A Landau-level droplet of five bosons at L = 16 with V₀ and V₂ repulsion: bounds from smaller clusters

Five bosons in the plane are restricted to one Landau level, with orbitals of angular momentum 0, 1, 2, … and total angular momentum L = 16, which leaves 101 states. A pair of relative angular momentum m (even) has the energy V_m = 1 at m = 0, 0.5 at m = 2 and 0 beyond. Bound the least interaction energy E.

Bounds are rounded outwards (lower ones down, upper ones up), the certificate's constant down, and the first term of each S(x) up. Gaps come from the printed numbers.

The energy is Σ V_m n_m, where n_m ≥ 0 is the mean number of pairs with that m, so conditions on the n_m bound it from below. The m of the 10 pairs sum to 5/2 times the part of L that isn't in the centre of mass, so Σ m n_m ≤ 5·16/2 = 40, a mean m ≤ 4. That allows n₄ = 10, so it gives only E ≥ 0.

The guiding-centre structure factor at wave number √x is a mean square. Averaged over directions, that says S(x) = 2.5 exp(x/2) + Σ n_m L_m(x) ≥ 0, with Laguerre's L_m. With the first term rounded up, that optimum has S(0.8) ≈ 3.73 + 10·(−0.604) ≈ −2.3. Imposing it at 19 points up to x = 5 gives 1.10, at n₀ ≈ 1.11, n₄ ≈ 8.16 and n₁₀ ≈ 0.737 (rounded afterwards). The rounded certificate is V_m ≥ 0.522 − 0.0583 m + 0.478 L_m(0.8) for m = 0, 2, …, 16, so E ≥ 10·0.522 − 0.0583·40 − 0.478·3.73 ≥ 1.10.

Clusters give another bound. Let e_k(M) be the least energy of k particles with angular momentum M. Any k of the five have the same energy per pair as the whole, and a mean internal M ≤ 16(k − 1)/4, so the lower convex hull of e_k over all M ≤ 16 bounds that energy. Only M near the mean are listed, but the hull also takes in the others, bounded by diagonalization or by the hull for k − 1.
k = 3, mean M ≤ 8: for M = 3 to 13, e₃ ≥ 1.875, 1.5, 1.125, 0.75, 0.7499, 0.7499, 0.2078, 0.2078, 0.2078, 0, 0. The hull rests on M = 6 and 9, so E ≥ (10/3)·[(1/3)·0.75 + (2/3)·0.2078] ≥ 1.29.
k = 4, mean M ≤ 12: for M = 7 to 16, e₄ ≥ 2.5, 2, 1.9999, 1.5463, 1.4878, 1.1506, 1.1506, 0.9948, 0.9948, 0.5389. The hull rests on M = 12, so E ≥ (10/6)·1.1506 ≥ 1.91.

From above, the best single configuration, in the orbitals 2³ 5² (exponents are occupations), has n₀, n₂, …, n₁₄ ≈ 3.34, 0.98, 2.65, 2.65, 0.14, 0.25, 0, 0 and, from all its unrounded n_m, E ≤ 3.84. Diagonalization gives 1.67, 1.25, 4.25, 1.80, 0.54, 0.28, 0.17, 0.03 and E ≤ 2.30.
bound | largest matrix | E ≥ | gap/2.30 | time
pairs | 1 | 0.00 | 100% | –
pairs and S(x) | 1 | 1.10 | 52% | 5 ms
k = 3 | 21 | 1.29 | 44% | 20 ms
k = 4 | 64 | 1.91 | 17% | 20 ms

For L = 13 to 18, the best of these methods, rerun at each L, put E in [2.67, 2.82], [2.41, 2.75], [2.16, 2.49], [1.91, 2.30], [1.72, 2.11], [1.53, 1.87].